Cutting a cuboctahedron into fragments: lower bounds in the Hubbard model

The 12 sites have one orbital each, and the 24 bonds are 1–2–3, 4–5, 6–7, 8–9–10, 11–12, 1–3, 1–4, 1–5, 2–6, 2–8, 3–9, 3–10, 4–6, 4–7, 5–10, 5–12, 6–8, 7–11, 7–12, 8–11, 9–11 and 10–12. The Hamiltonian is H = −t Σ hᵢⱼ + U Σ nᵢ↑nᵢ↓, where hᵢⱼ = Σσ (c†ᵢσ cⱼσ + h.c.) hops along a bond. Here t = −1 and U = 4, so energies are in units of |t|.

We bound E₀, the lowest energy of this finite lattice model with 11 electrons, using interacting pieces of at most five sites.

Bounds are rounded outwards (lower ones down, upper ones up, after a tiny safety margin that can shift even round values), unless marked “about”. Gaps and percentages come from the printed numbers.

From above, the best determinant found gives −10.210 and a Lanczos vector of spin 1/2 over 731,808 determinants gives E₀ ≤ −12.098, with a hopping energy of −17.9. For a lower bound, put xᵢ = nᵢ − 1 and qᵢ = xᵢ²/2. Since Σxᵢ = −1, the on-site terms equal 4Σqᵢ − 2, and any multiple μ(Σxᵢ + 1) can be subtracted. If H is cut into pieces, E₀ is at least the sum of their lowest eigenvalues, each taken over all electron numbers N and spins S (Anderson's bound).

Start with the triangles and squares. Each term is shared equally among those of the 14 pieces that contain it. Here μ = −1.2, which leaves a constant of −0.8. Like pieces share a row.

piece | how many | N, S | energy ≥
0.5(h₁₂ + h₁₃ + h₂₃) + q₁ + q₂ + q₃ + 0.3(x₁ + x₂ + x₃) | 8 | 3, 1/2 | −0.955
0.5(h₁₂ + h₁₄ + h₂₆ + h₄₆) + q₁ + q₂ + q₄ + q₆ + 0.3(x₁ + x₂ + x₄ + x₆) | 6 | 4, 0 | −1.415

So E₀ ≥ −0.8 − 8×0.955 − 6×1.415 = −16.930.

The next table tunes the shares, then adds a free-electron piece that spans the whole graph (its minimum is −Σ|one-electron levels|), and then lets overlapping pieces trade terms Sᵢ·Sⱼ, xᵢxⱼ and longer hops that cancel in the sum. Each entry has its own tuned μ.

pieces | how many | sites in each | equal | tuned | free piece | trades | gap/hopping energy | seconds
bonds | 24 | 2 | −35.24 | −35.24 | −19.17 | −19.17 | 40% | 0.2
stars (a site and its neighbours) | 12 | 5 | −15.36 | −14.67 | −14.67 | −14.39 | 13% | 1.6
connected triples | 56 | 3 | −24.74 | −15.46 | −15.42 | −15.42 | 19% | 0.8
triangles and squares | 14 | 3–4 | −16.93 | −15.46 | −15.42 | −14.96 | 16% | 0.9
connected sets of four | 126 | 4 | −22.64 | −15.38 | −15.34 | −14.87 | 15% | 1.8
fused triangles and squares (joined in pairs where they share a bond) | 24 | 5 | −17.04 | −15.07 | −15.02 | −14.30 | 12% | 0.9

For the fused triangles and squares, the three steps remove 40%, 1% and 15% of the equal shares' gap. Without the free piece, the tuned bonds do worse than simply dropping U, which gives about −20.00.

Here is a whole certificate on the fused triangles and squares, with the shares from the column “trades” rounded. Here μ = −1.16, which leaves a constant of −0.84. Copies are images under the symmetries of H. A piece's slack is its mean in the symmetry-averaged trial state less its bound.

piece | copies | N, S | energy ≥ | slack
0.21h₁₂ + 0.16(h₁₃ + h₂₃) + 0.1(h₁₄ + h₂₆) − 0.02(h₁₆ + h₂₄) + 0.02(h₃₄ + h₃₆) + 0.05h₄₆ + 0.68(q₁ + q₂) + 0.24q₃ + 0.2(q₄ + q₆) + 0.17(x₁ + x₂) + 0.13x₃ + 0.01(x₄ + x₆) + 0.01(x₁x₂ + x₄x₆) − 0.05(x₁x₃ + x₂x₃) + 0.04(x₁x₄ + x₂x₆) + 0.01S₁·S₂ + 0.04(S₁·S₃ + S₂·S₃) − 0.04(S₁·S₄ + S₂·S₆) − 0.01S₄·S₆ | 24 | 4, 0 | −0.395 | 0.087
0.22(h₁₂ + h₁₃ + h₁₄ + h₁₅ + h₂₃ + h₂₆ + h₂₈ + h₃₉ + h₃,₁₀ + h₄₅ + h₄₆ + h₄₇ + h₅,₁₀ + h₅,₁₂ + h₆₇ + h₆₈ + h₇,₁₁ + h₇,₁₂ + h₈₉ + h₈,₁₁ + h₉,₁₀ + h₉,₁₁ + h₁₀,₁₂ + h₁₁,₁₂) + 0.08(h₁₆ + h₁,₁₀ + h₂₄ + h₂₉ + h₃₅ + h₃₈ + h₄,₁₂ + h₅₇ + h₆,₁₁ + h₇₈ + h₉,₁₂ + h₁₀,₁₁) − 0.04(h₁₇ + h₁₈ + h₁₉ + h₁,₁₂ + h₂₅ + h₂₇ + h₂,₁₀ + h₂,₁₁ + h₃₄ + h₃₆ + h₃,₁₁ + h₃,₁₂ + h₄₈ + h₄,₁₀ + h₄,₁₁ + h₅₆ + h₅₉ + h₅,₁₁ + h₆₉ + h₆,₁₂ + h₇₉ + h₇,₁₀ + h₈,₁₀ + h₈,₁₂) + 0.18(x₁ + x₂ + x₃ + x₄ + x₅ + x₆ + x₇ + x₈ + x₉ + x₁₀ + x₁₁ + x₁₂) | 1 | free | −4.281 | 0.418

So E₀ ≥ −0.84 − 24×0.395 − 4.281 = −14.601. The slacks of all copies add up to 2.506, which is this certificate's gap up to rounding, and 83% of that lies in the piece on {1, 2, 3, 4, 6} and its images. The best entry in the table of all the cuts gives −14.30 ≤ E₀ ≤ −12.098.